Ising model on the bcc lattice, with J₁, J₂, J₃, J₆ and h

The infinite bcc lattice consists of the integer points (x, y, z) with all three coordinates even or all odd, with metric R² = x² + y² + z². Each site has a spin σ = ±1, and H = Σ J σᵢσⱼ − Σ h σᵢ, counting each pair once, with couplings labelled by symmetry class.

class | R² | example | pairs per site
1 | 3 | (0,0,0) to (1,1,1) | 4
2 | 4 | (0,0,0) to (2,0,0) | 3
3 | 8 | (0,0,0) to (2,2,0) | 6
6 | 16 | (0,0,0) to (4,0,0) | 3

Bound the ground-state energy per site, E₀, for (J₁, J₂, J₃, J₆, h) = (8, −3, 2, 1, 79), (20, −17, 7, 4, 95), (−10, 1, 10, 7, 79) and (20, 12, 11, −9, 101).

With spatial averages M = ⟨σ⟩ and C = ⟨σᵢσⱼ⟩, the energy per site is E = 4J₁C₁ + 3J₂C₂ + 6J₃C₃ + 3J₆C₆ − hM. An inequality that holds in every state of a small cluster can be averaged over all the cluster's symmetry images. That makes it a linear constraint on these moments in any configuration, periodic or not. Below, a, b, c, … are the values on a cluster's sites, in order, and brackets give the classes of their pairs. Each step adds a constraint that the last optimum violates, and minimizes E again. The steps were picked from a wider search, with the final certificate known.

For (8, −3, 2, 1, 79), E = −79M + 32C₁ − 9C₂ + 12C₃ + 3C₆. Term by term, E ≥ −135 at the moments (M, C₁, C₂, C₃, C₆) = (1, −1, 1, −1, −1).
On the pair a (0,0,0), b (1,1,1) [in class 1], L₁ = ⟨(1−a)(1−b)⟩ = 1 − 2M + C₁ ≥ 0. It was −2 at the last optimum; now linear programming gives E ≥ −71 at (1, 1, 1, −1, −1).
On (0,0,0), (2,2,0) [in class 3], L₂ = ⟨(1−a)(1−b)⟩ = 1 − 2M + C₃ ≥ 0. It was −2; now E ≥ −56 at (0, −1, 1, −1, −1).
On the right triangle a (0,0,0), b (2,0,0), c (0,2,0) [ab, ac in class 2; bc in 3], ⟨(b+c−a)²⟩ = 3 − 4C₂ + 2C₃ ≥ 1, as the sum is odd, so L₃ = 1 − 2C₂ + C₃ ≥ 0. It was −2; now E ≥ −47 at (1, 1, 1, 1, −1).
On (0,0,0), (4,0,0) [in class 6], L₄ = ⟨(1−a)(1−b)⟩ = 1 − 2M + C₆ ≥ 0. It was −2, but (0, −1, 0, −1, −1) still reaches −47.
On (0,0,0), (2,2,0), (1,1,1) [ac, bc in 1; ab in 3], (a+b+c)² ≥ 1 gives L₅ = 1 + 2C₁ + C₃ ≥ 0. It was −2; now E ≥ −45 at (1/3, −1/3, 1/3, −1/3, −1/3).
On a (0,−2,0), b (−2,0,0), c (0,0,0), d (2,0,0), e (0,2,0), f (0,0,2) [ac, bc, cd, ce, cf in 2; ab, ad, af, be, bf, de, df, ef in 3; ae, bd in 6], ⟨(a+b−c+d+e+f−3)²⟩ = 15 − 24M − 10C₂ + 16C₃ + 4C₆ ≥ 1, so L₆ = 7 − 12M − 5C₂ + 8C₃ + 2C₆ ≥ 0. It was −2; now E ≥ −212/5 at (4/15, −7/15, 7/15, −1/15, −7/15).
On the centred octahedron a (0,0,−2), b (0,−2,0), c (−2,0,0), d (0,0,0), e (2,0,0), f (0,2,0), g (0,0,2) [ad, bd, cd, de, df, dg in 2; ab, ac, ae, af, bc, be, bg, cf, cg, ef, eg, fg in 3; ag, bf, ce in 6], ⟨(a+b+c−2d+e+f+g−3)²⟩ = 19 − 24M − 24C₂ + 24C₃ + 6C₆ ≥ 1, so L₇ = 3 − 4M − 4C₂ + 4C₃ + C₆ ≥ 0. It was −2/3; now E ≥ −1459/35 at (11/35, −13/35, 3/35, −9/35, −13/35).
On the regular octahedron a (0,0,−2), b (0,−2,0), c (−2,0,0), d (2,0,0), e (0,2,0), f (0,0,2) [ab, ac, ad, ae, bc, bd, bf, ce, cf, de, df, ef in 3; af, be, cd in 6], ⟨(a+b+c+d+e+f−3)²⟩ = 15 − 36M + 24C₃ + 6C₆ ≥ 1, so L₈ = 7 − 18M + 12C₃ + 3C₆ ≥ 0. It was −20/7; now E ≥ −207/5 at (3/5, 1/5, 7/15, 1/5, 7/15).
The certificate is E + 207/5 = 32L₁ + (3/5)L₆ + (3/2)L₇ + (1/10)L₈, in which no term is negative. From above, a search of periodic cells suggests σ = −1 only where 2x + z ≡ 0 mod 5 (5-site cell). Per cell 8 of 20, 4 of 15, 12 of 30 and 4 of 15 pairs are antiparallel, which matches the optimum, so E₀ = −207/5.
Relative to the ordering energy (a uniformly random configuration’s energy minus this one’s), 207/5, the gap went 226%, 71%, 35%, 14%, 14%, 8.7%, 2.4%, 0.69%, 0, and dropping one constraint reopens it to 154% (L₁), 0.24% (L₆), 2.4% (L₇) or 0.69% (L₈). For general couplings the multipliers are 4J₁ on L₁, 6J₃ − 12J₆ on L₂, (12J₆ + 2h − 16J₁ − 3J₂ − 24J₃)/5 on L₆, (8J₁ + 12J₃ − 6J₆ − h)/2 on L₇ and (8J₁ + 4J₂ + 12J₃ + 4J₆ − h)/10 on L₈. Varying h alone, the proof holds for 155/2 ≤ h ≤ 80. Above 80 the structure is beaten by σ = +1 everywhere, with moments (1, 1, 1, 1, 1).

For (20, −17, 7, 4, 95), E = −95M + 80C₁ − 51C₂ + 42C₃ + 12C₆. With L₁ to L₈, E ≥ −101 at (0, −1, 1, 1, −1).
On (−2,0,0), (0,0,0), (2,0,0) [ab, bc in 2; ac in 6], (a−b+c)² ≥ 1 gives L₉ = 1 − 2C₂ + C₆ ≥ 0. It was −2; now E ≥ −357/4 at (1/4, −1/2, 1/2, 0, 0).
On the rhombus a (1,−1,−1), b (0,0,0), c (2,0,0), d (1,1,1) [ab, ac, bd, cd in 1; bc in 2; ad in 3], ⟨(a+b+c+d−1)²⟩ = 5 − 8M + 8C₁ + 2C₂ + 2C₃ ≥ 1, so L₁₀ = 2 − 4M + 4C₁ + C₂ + C₃ ≥ 0. It was −1/2; now E ≥ −242/3 at (1/3, −1/3, 5/9, 1/9, 1/9).
On the sites of L₇, ⟨(a+b+c−4d+e+f+g−1)²⟩ = 23 − 4M − 48C₂ + 24C₃ + 6C₆ ≥ 1, so L₁₁ = 11 − 2M − 24C₂ + 12C₃ + 3C₆ ≥ 0. It was −4/3; now E ≥ −396/5 at (1/5, −3/5, 11/15, 7/15, 7/15).
The certificate is E + 396/5 = (64/5)L₁ + 12L₃ + (87/10)L₉ + (84/5)L₁₀ + (11/10)L₁₁. Take σ = −1 only where z ≡ 0, 2 mod 5 (5-site cell). Per cell 16 of 20, 2 of 15, 8 of 30 and 4 of 15 pairs are antiparallel, which matches the optimum, so E₀ = −396/5.
Relative to the ordering energy, 396/5, the gap went 28%, 13%, 1.9%, 0, and dropping one constraint reopens it to 16% (L₁), 2.4% (L₃), 13% (L₉), 10% (L₁₀) or 1.9% (L₁₁). For general couplings the multipliers are (4h − 12J₁ − 4J₂ − 16J₃ − 8J₆)/5 on L₁, 8J₁ − 5J₂ − 14J₃ − 10J₆ − h on L₃, (24J₁ − 12J₂ − 48J₃ + 6J₆ − 3h)/10 on L₉, (8J₁ + J₂ + 4J₃ + 2J₆ − h)/5 on L₁₀ and (4J₂ + 16J₃ + 8J₆ + h − 8J₁)/10 on L₁₁. Varying h alone, the proof holds for 84 ≤ h ≤ 107. Below 84 the structure is beaten by σ = −1 only where x ≡ 0 mod 2 (2-site cell, B2 order), with moments (0, −1, 1, 1, 1).

For (−10, 1, 10, 7, 79), E = −79M − 40C₁ + 3C₂ + 60C₃ + 21C₆. With L₁ to L₁₁, E ≥ −800/9 at (−4/9, 1, −1, −1, −1).
On the tetrahedron a (2,0,0), b (0,2,0), c (1,1,1), d (0,0,2) [ac, bc, cd in 1; ab, ad, bd in 3], ⟨(a+b−c+d−1)²⟩ = 5 − 4M − 6C₁ + 6C₃ ≥ 1, so L₁₂ = 2 − 2M − 3C₁ + 3C₃ ≥ 0. It was −28/9; now E ≥ −172/3 at (0, 1/3, −1, −1/3, −1).
On the octahedron a (1,1,−1), b (0,0,0), c (2,0,0), d (0,2,0), e (2,2,0), f (1,1,1) [ab, ac, ad, ae, bf, cf, df, ef in 1; af, bc, bd, ce, de in 2; be, cd in 3], ⟨(b+c+d+e−a−f−1)²⟩ = 7 − 4M − 16C₁ + 10C₂ + 4C₃ ≥ 1, so L₁₃ = 3 − 2M − 8C₁ + 5C₂ + 2C₃ ≥ 0. It was −16/3; now E ≥ −2704/51 at (−1/17, 29/102, 0, −43/102, −1).
On the sites of L₇, ⟨(a+b+c−d+e+f+g−2)²⟩ = 11 − 20M − 12C₂ + 24C₃ + 6C₆ ≥ 1, so L₁₄ = 5 − 10M − 6C₂ + 12C₃ + 3C₆ ≥ 0. It was −42/17; now E ≥ −97/2 at (1/2, 1/2, 1/3, 1/6, 0).
The certificate is E + 97/2 = (87/8)L₄ + (37/36)L₈ + (38/9)L₁₂ + (41/12)L₁₃ + (169/72)L₁₄. Take σ = −1 only at (0,0,0), (0,0,2), (2,0,2), with periods (1,1,1), (4,0,−4), (0,4,−4) (12-site cell). Per cell 12 of 48, 12 of 36, 30 of 72 and 18 of 36 pairs are antiparallel, which matches the optimum, so E₀ = −97/2.
Relative to the ordering energy, 97/2, the gap went 83%, 18%, 9.3%, 0, and dropping one constraint reopens it to 6.0% (L₄), 2.1% (L₈), 1.3% (L₁₂), 18% (L₁₃) or 9.3% (L₁₄). The simpler choice of σ = −1 only where 2x + y − 3z ≡ 0, 6 mod 16 (8-site cell) has moments (1/2, 3/8, 1/6, 1/6, 0), so the certificate's nonzero terms are L₁₂ = 3/8, L₁₃ = 1/6 and L₁₄ = 1, and it lies (38/9)·(3/8) + (41/12)·(1/6) + (169/72)·1 = 9/2 above the lower bound.

For (20, 12, 11, −9, 101), E = −101M + 80C₁ + 36C₂ + 66C₃ − 27C₆. With L₁ to L₁₄, E ≥ −22796/207 at (13/207, −3/23, −101/207, −17/23, 1).
On (2,0,0), (0,2,0), (0,0,2) [all pairs in class 3], (a+b+c)² ≥ 1 gives L₁₅ = 1 + 3C₃ ≥ 0. It was −28/23; now E ≥ −1433/15 at (−2/15, −3/10, −1, −1/3, 1).
On a (0,0,−2), b (1,1,−1), c (0,−2,0), d (−2,0,0), e (0,0,0), f (2,0,0), g (0,2,0), k (1,−1,1), l (−1,1,1), m (0,0,2) [ab, be, bf, bg, ck, dl, ek, el, fk, gl, km, lm in 1; ae, ce, de, ef, eg, em in 2; ac, ad, af, ag, bk, bl, cd, cf, cm, dg, dm, fg, fm, gm, kl in 3; ak, al, bc, bd, bm, cl, dk, fl, gk in a further class 4, with R² = 11; am, cg, df in 6], ⟨(b+e+2f+2g+k+l+2m−a−c−d−2)²⟩ = 23 − 28M + 24C₁ + 6C₂ + 12C₃ − 12C₆ ≥ 1, so L₁₆ = 11 − 14M + 12C₁ + 3C₂ + 6C₃ − 6C₆ ≥ 0. It was −26/15; now E ≥ −1316/15 at (−2/15, −3/10, −1, −1/3, 32/45).
On a (1,1,−1), b (0,0,0), c (2,0,0), d (0,2,0), e (2,2,0), f (−1,1,1), g (1,1,1), k (3,1,1), add these lines, whose means follow the arrows:
  −2(f + k) − 4(a + b + c + d + e + g) → −28M
  2(ab + ac + ad + ae + bf + bg + cg + ck + df + dg + eg + ek) → 24C₁
  2(ag + bc + bd + ce + de) + fg + gk → 12C₂
  2(be + cd) + af + ak → 6C₃
  −4fk → −4C₆
Over 2⁸ states the least sum is −14, so L₁₇ = 7 − 14M + 12C₁ + 6C₂ + 3C₃ − 2C₆ ≥ 0. It was −142/45; now E ≥ −10380/137 at (43/137, 14/137, −73/411, −1/3, 121/137).
On the regular tetrahedron a (0,0,0), b (2,2,0), c (2,0,2), d (0,2,2) [all pairs in class 3], ⟨(a+b+c+d−1)²⟩ = 5 − 8M + 12C₃ ≥ 1, so L₁₈ = 1 − 2M + 3C₃ ≥ 0. It was −86/137; now E ≥ −223/3 at (0, −1/6, −1/3, −1/3, 1).
On a (−2,0,0), b (0,0,0), c (2,0,0), d (0,2,0), e (−1,−1,1), f (1,−1,1), g (−1,1,1), k (1,1,1), l (0,0,2), add:
  −(a + c) − 2(b + d + e + f + g + k + l) → −16M
  4(ae + cf) + 2(ag + be + bf + bg + bk + ck + dg + dk + el + fl + gl + kl) → 32C₁
  2(bd + bl + ef + eg + fk + gk) + ab + bc → 14C₂
  2(dl + ek + fg) + ad + al + cd + cl → 10C₃
  −8ac → −8C₆
  2(de + df) − 2(af + ce) → 0, in class 4
Over 2⁹ states the least sum is −16, so L₁₉ = 8 − 8M + 16C₁ + 7C₂ + 5C₃ − 4C₆ ≥ 0. It was −8/3; now E ≥ −277/4 at (1/4, 0, −1/6, −1/6, 1).
The certificate is E + 277/4 = (67/96)L₁₆ + (329/96)L₁₇ + 14L₁₈ + (61/32)L₁₉ + (25/3)(1 − C₆). Take σ = −1 only at (0,0,0), (1,1,1), (1,1,3), with periods (2,2,2), (2,−2,2), (−2,2,2) (8-site cell). Per cell 16 of 32, 14 of 24, 28 of 48 and 0 of 24 pairs are antiparallel, which matches the optimum, so E₀ = −277/4.
Relative to the ordering energy, 277/4, the gap went 59%, 38%, 27%, 9.4%, 7.3%, 0, and dropping one constraint reopens it to 1.7% (L₁₆), 7.1% (L₁₇), 9.4% (L₁₈) or 7.3% (L₁₉). The simpler choice of σ = −1 only where x − z ≡ 0 mod 4 (2-site cell) has moments (0, 0, −1/3, −1/3, 1), so the certificate's nonzero terms are L₁₆ = 2 and L₁₇ = 2, and it lies (67/96)·2 + (329/96)·2 = 33/4 above the lower bound.

The searches whose results were kept took 2 s.